A one-dimensional cluster A₃B₂ with contact forces

The real line holds three bosons A of mass 9 and two bosons B of mass 1. H = Σpᵢ²/2mᵢ + Σgᵢⱼδ(xᵢ − xⱼ) over ten pairs (ħ = 1), where g(AA) = −1, g(AB) = −3 and g(BB) = −3. Is A₃B₂ stable, and where is the bottom E of its spectrum?

Decimal bounds, including those on the margin of stability, are rounded outwards (lower ones down, upper ones up). Percentages come from the printed bounds.

A pair of reduced mass μ has the cusp exp(−κ|x|), with κ = −μg: κ(AA) = 1 × 9/2 = 9/2, κ(AB) = 3 × 9/10 = 27/10 and κ(BB) = 3 × 1/2 = 3/2. So A₂ is bound at −½ × 9/2 × 1 = −9/4, AB is bound at −½ × 27/10 × 3 = −81/20 and B₂ is bound at −½ × 3/2 × 3 = −9/4.

Hall–Post: the internal kinetic energy is the sum of the pairs' relative ones with weights (mᵢ + mⱼ)/29, and each weight divides that pair's energy. That gives E ≥ −3 × (9/4)/(18/29) − 6 × (81/20)/(10/29) − (9/4)/(2/29) = −11397/100 = −113.9700.

Barta: E is at least the least Hψ/ψ of any positive ψ. The product ψ of the ten cusps cancels every δ, and decays in each gap at the rate a = Σκ of the pairs spanning it. With vᵢ = −∂ᵢ ln ψ/mᵢ, the six orderings up to reflection have
ordering | a | v | Hψ/ψ = −Σ½mv² | probability, rounded to sum to 1
AAABB | 72/5, 99/5, 81/5, 48/5 | −8/5, −3/5, 2/5, 33/5, 48/5 | −288/25 − 81/50 − 18/25 − 1089/50 − 1152/25 = −2043/25 | 0.2281
AABAB | 72/5, 99/5, 93/5, 48/5 | −8/5, −3/5, 6/5, 1, 48/5 | −288/25 − 81/50 − 18/25 − 9/2 − 1152/25 = −1611/25 | 0.1987
AABBA | 72/5, 99/5, 93/5, 72/5 | −8/5, −3/5, 6/5, 21/5, 8/5 | −288/25 − 81/50 − 18/25 − 441/50 − 288/25 = −171/5 | 0.1325
ABAAB | 72/5, 93/5, 93/5, 48/5 | −8/5, −21/5, 0, 1, 48/5 | −288/25 − 441/50 − 9/2 − 1152/25 = −1773/25 | 0.2115
ABABA | 72/5, 93/5, 93/5, 72/5 | −8/5, −21/5, 0, 21/5, 8/5 | −288/25 − 441/50 − 441/50 − 288/25 = −1017/25 | 0.0705
BAAAB | 48/5, 93/5, 93/5, 48/5 | −48/5, −1, 0, 1, 48/5 | −1152/25 − 9/2 − 9/2 − 1152/25 = −2529/25 | 0.1587
The least value, in BAAAB, proves E ≥ −2529/25 = −101.1600. The probabilities go as 1/Πa, halved for ABABA and BAAAB with no separate mirror image, and averaging with their unrounded values gives E ≤ −69.8972.

The v need not be a gradient. Squaring ∂ᵢ + mᵢvᵢ proves E ≥ −max Σ½mv² whenever the separation speeds of two neighbours, before and after their exchange, add up to at least −2g: 2 for AA, 6 for AB and 6 for BB. The optimum rounds to this, with v reversed and negated in mirror images.
ordering | v | Σ½mv²
AAABB | −1.57, −0.57, 0.43, 6.13, 9.13 | 73.85305
AABAB | −1.92, −0.92, 1.4, 1.7, 8.89 | 73.89865
AABBA | −2.21, −1.21, 1.04, 4.04, 2.85 | 73.81975
ABAAB | −2.28, −3.33, 0.35, 1.35, 8.52 | 73.98495
ABABA | −2.58, −3.75, 0, 3.75, 2.58 | 73.9701
BAAAB | −8.05, −1, 0, 1, 8.05 | 73.8025
In AAABB, for instance, AA has 2 × 1 = 2, AB has 5.7 + 0.3 = 6 with AABAB and BB has 2 × 3 = 6. Hence E ≥ −73.98495.

For an upper bound, let the rate in a gap depend freely on the two groups that it separates: a = 17.4 for A–A₂B₂, 8.7 for B–A₃B, 22.4 for A₂–AB₂, 20.9 for AB–A₂B and 15.1 for B₂–A₃.
ordering | probability | v | Σ½mv² | contacts Σga
AAABB | 0.2614 | −29/15, −5/9, 73/90, 6.4, 8.7 | 79.49 | −17.4 − 22.4 − 45.3 − 26.1 = −111.2
AABAB | 0.1888 | −29/15, −5/9, 1.5, 61/45, 8.7 | 65.45 | −17.4 − 67.2 − 62.7 − 26.1 = −173.4
AABBA | 0.0944 | −29/15, −5/9, 1.5, 3.5, 29/15 | 42.28 | −17.4 − 67.2 − 62.7 − 52.2 = −199.5
ABAAB | 0.2024 | −29/15, −3.5, 0, 61/45, 8.7 | 69.06 | −52.2 − 62.7 − 20.9 − 26.1 = −161.9
ABABA | 0.0506 | −29/15, −3.5, 0, 3.5, 29/15 | 45.89 | −52.2 − 62.7 − 62.7 − 52.2 = −229.8
BAAAB | 0.2024 | −8.7, −61/45, 0, 61/45, 8.7 | 92.23 | −26.1 − 20.9 − 20.9 − 26.1 = −94
The unrounded entries give E ≤ −71.9707, and sums of 3, 8 and 24 such functions, with identical particles told apart and then symmetrized, give −72.1286, −72.3803 and −72.4919 (7.8 s).

Against E ≤ −72.4919, relative gaps are 57% for Hall–Post, 40% for Barta and 1.9% for the unrounded v, whose bound is −73.8763 (20 ms). Uncertified, the optimum's multipliers (and the trial state) give probability 0.284 (0.266) to AAABB, 0.245 (0.215) to BAAAB and 0.193 (0.202) to ABAAB, the trial state's three likeliest orderings, while ⟨δ⟩ is 8.72 (9.19) for AA, 6.01 (5.81) for AB and 4.45 (4.30) for BB.

The same bound on the fragments gives thresholds of at least −37.2105 for A + A₂B₂, at least −35.0087 for B + A₃B, at least −19.1349 for AB + A₂B, at least −16.1443 for A₂ + AB₂ and −45/4 for B₂ + A₃. So A₃B₂ is stable, by at least 35.2814, or about 49% of |E|.